Temple's bound for HeH₄⁵⁺ as a piece of the body-centred cubic lattice

Nuclei 1–5, of charges 1, 1, 2, 1, 1, are fixed at (0,0,1), (1,1,0), (2,2,1), (3,3,2) and (4,4,1), in units of 3/√3. An electron in ℝ³, at distances r₁, …, r₅ from them, has H = −½Δ − 1/r₁ − 1/r₂ − 2/r₃ − 1/r₄ − 1/r₅ in atomic units. We enclose its ground energy E from a trial function's mean ⟨H⟩ and variance σ².

Bounds are rounded outwards (lower ones down, upper ones up), and gaps come from the printed numbers. Each basis's ⟨H⟩ and Eckart's numerator are rounded up, and ρ and Eckart's denominator down.

The point group C₂h makes the sites within {1,5} and {2,4} equivalent. The distances, which the sums use unrounded, are
site | to 1 | to 2 | to 3 | to 4 | to 5 | others' charge/distance, summed | ⟨H⟩ in its 1s orbital
1 | 0 | 3 | 4.90 | 7.55 | 9.80 | 0.976 | −1.47
2 | 3 | 0 | 3 | 6 | 7.55 | 1.30 | −1.79
3 | 4.90 | 3 | 0 | 3 | 4.90 | 1.07 | −3.07

The ground state has no node, so the group leaves it unchanged, and all trial functions below are invariant too. If ρ is at most the next level of that symmetry, then ⟨(H−E)(H−ρ)⟩ ≥ 0, so E ≥ ⟨H⟩ − σ²/(ρ − ⟨H⟩) once ⟨H⟩ < ρ. Birman–Schwinger with N Sturmian shells on each of the 5 sites and a bounded tail certifies these floors under the first three such levels:
N | lowest | second | third | time
2 | −5.56 | −3.57 | −3.56 | 20 ms
4 | −3.94 | −2.18 | −2.04 | 20 ms
6 | −3.43 | −1.93 | −1.65 | 50 ms
8 | −3.24 | −1.86 | −1.53 | 0.1 s
12 | −3.14 | −1.82 | −1.47 | 1.4 s
14 | −3.114 | −1.813 | −1.462 | 3.5 s
So take ρ = −1.82.

As a first trial function u, add up
3e^(−0.4r₃²) + 10e^(−2r₃²) + 7e^(−12r₃²).
With T = −½Δ and V = T − H, normalized u has ⟨T⟩ = 1.85, ⟨V⟩ = 4.90, ‖Tu‖² = 12.53, 2⟨Tu,Vu⟩ = 37.13 and ⟨V²⟩ = 37.32. So ⟨H⟩ is in [−3.06, −3.05] and σ² = ‖Hu‖² − ⟨H⟩² ≈ 12.53 − 37.13 + 37.32 − 9.31, from unrounded integrals, is at most 3.41, which gives E ≥ −3.06 − 3.41/1.23 ≥ −5.84.

Now give each site Gaussians with exponents 0.1×2.5ʲ, j = 0–31 for s, 1–10 for p, 1–6 for d and 2–4 for f, and keep their combinations of that symmetry; the interval integrals take 4.2 s. Temple uses the Ritz vector, and Lehmann's bound is Temple's maximized over the basis, which grows in j or in angular momentum, whichever gives the smaller σ². The split is the percentage of σ² within 0.06 of a site, from 0.06 to 0.6, and beyond 0.6 (uncertified).
basis | size | ⟨H⟩ | σ² ≤ | split | Temple | Lehmann | its gap/(−E)
s, j≤3 | 12 | −2.903 | 4.07 | 40/53/7 | −6.67 | −4.37 | 48%
s, j≤6 | 21 | −3.070 | 2.88 | 88/12/<1 | −5.38 | −3.95 | 29%
s, j≤10 | 33 | −3.075 | 0.572 | 99/1/<1 | −3.54 | −3.38 | 9.9%
s, j≤15 | 48 | −3.0752 | 0.0615 | 97/<1/3 | −3.125 | −3.122 | 1.5%
s, j≤20 | 63 | −3.07526 | 0.00790 | 77/1/22 | −3.0816 | −3.0814 | 0.20%
s, j≤25 | 78 | −3.07526 | 0.00248 | 26/4/70 | −3.0773 | −3.0770 | 0.057%
s, j≤31 | 96 | −3.07526 | 0.00191 | 3/5/92 | −3.0768 | −3.0766 | 0.044%
sp, j≤31 | 136 | −3.075578 | 0.00144 | 5/9/86 | −3.07673 | −3.07645 | 0.028%
spd, j≤31 | 190 | −3.0758868 | 0.000104 | 41/9/50 | −3.075970 | −3.075963 | 0.0025%
spdf, j≤31 | 214 | −3.0758877 | 9.87×10⁻⁵ | 43/10/47 | −3.075967 | −3.075959 | 0.0023%
In the last row Temple's bound is 9.87×10⁻⁵/1.26 ≈ 7.8×10⁻⁵ under ⟨H⟩, and beats the Sturmian floor −3.114.

Raising the top exponent from 954 to 93132 divides σ² by 9.3 and lifts Temple's bound by 0.42, while the unrounded ⟨H⟩ moves by 2×10⁻⁵. A missing cusp costs variance in proportion to (charge × ψ)² at the site. The best ψ has |ψ| = 0.00040 at {1,5}, |ψ| = 0.014 at {2,4} and |ψ| = 1.6 at {3}, which, counting every site, predicts shares of <1%, <1% and 100%; within 0.06 of the sites, the row s, j≤10 has <1%, <1% and 100%. In the row s, j≤3, Lehmann's vector cuts Temple's error, measured from −3.0758877, 2.8-fold although only 38% of it is the wanted state; 49% is the last row's second Ritz state, at −1.80.

Leaving out some of the 214 functions moves the two unrounded bounds as follows:
left out | ⟨H⟩ rises by | Lehmann falls by
j>10 | 2.3×10⁻⁵ | 0.23
exponents up to 0.25 | 0.0024 | 0.0016
p | 3.6×10⁻⁵ | 7.1×10⁻⁵
d | 0.00028 | 0.00044
f | 9.1×10⁻⁷ | 3.8×10⁻⁶
those on {1,5} | 2.5×10⁻⁷ | 5.3×10⁻⁷
those on {2,4} | 0.00016 | 0.00013
those on {3} | 0.87 | 0.40

The second level's floor from N = 2, −3.57, is under E itself and can't serve as ρ. With ρ = −2.18 from N = 4, Temple's last gap would be 0.00011 in place of 7.8×10⁻⁵. Lehmann's method with two levels under ρ = −1.47 gives E ≥ −3.075944. Its floor for the second level of this symmetry, with the second Ritz value, puts that level in [−1.80279, −1.80251], which is [1.27309, 1.27344] above E. By Eckart's inequality, at most (⟨H⟩ − E)/(ρ − E) ≤ 5.7×10⁻⁵/1.25 ≤ 4.6×10⁻⁵ of the last Ritz vector's squared norm lies outside the true state. Altogether −3.075944 ≤ E ≤ −3.0758877.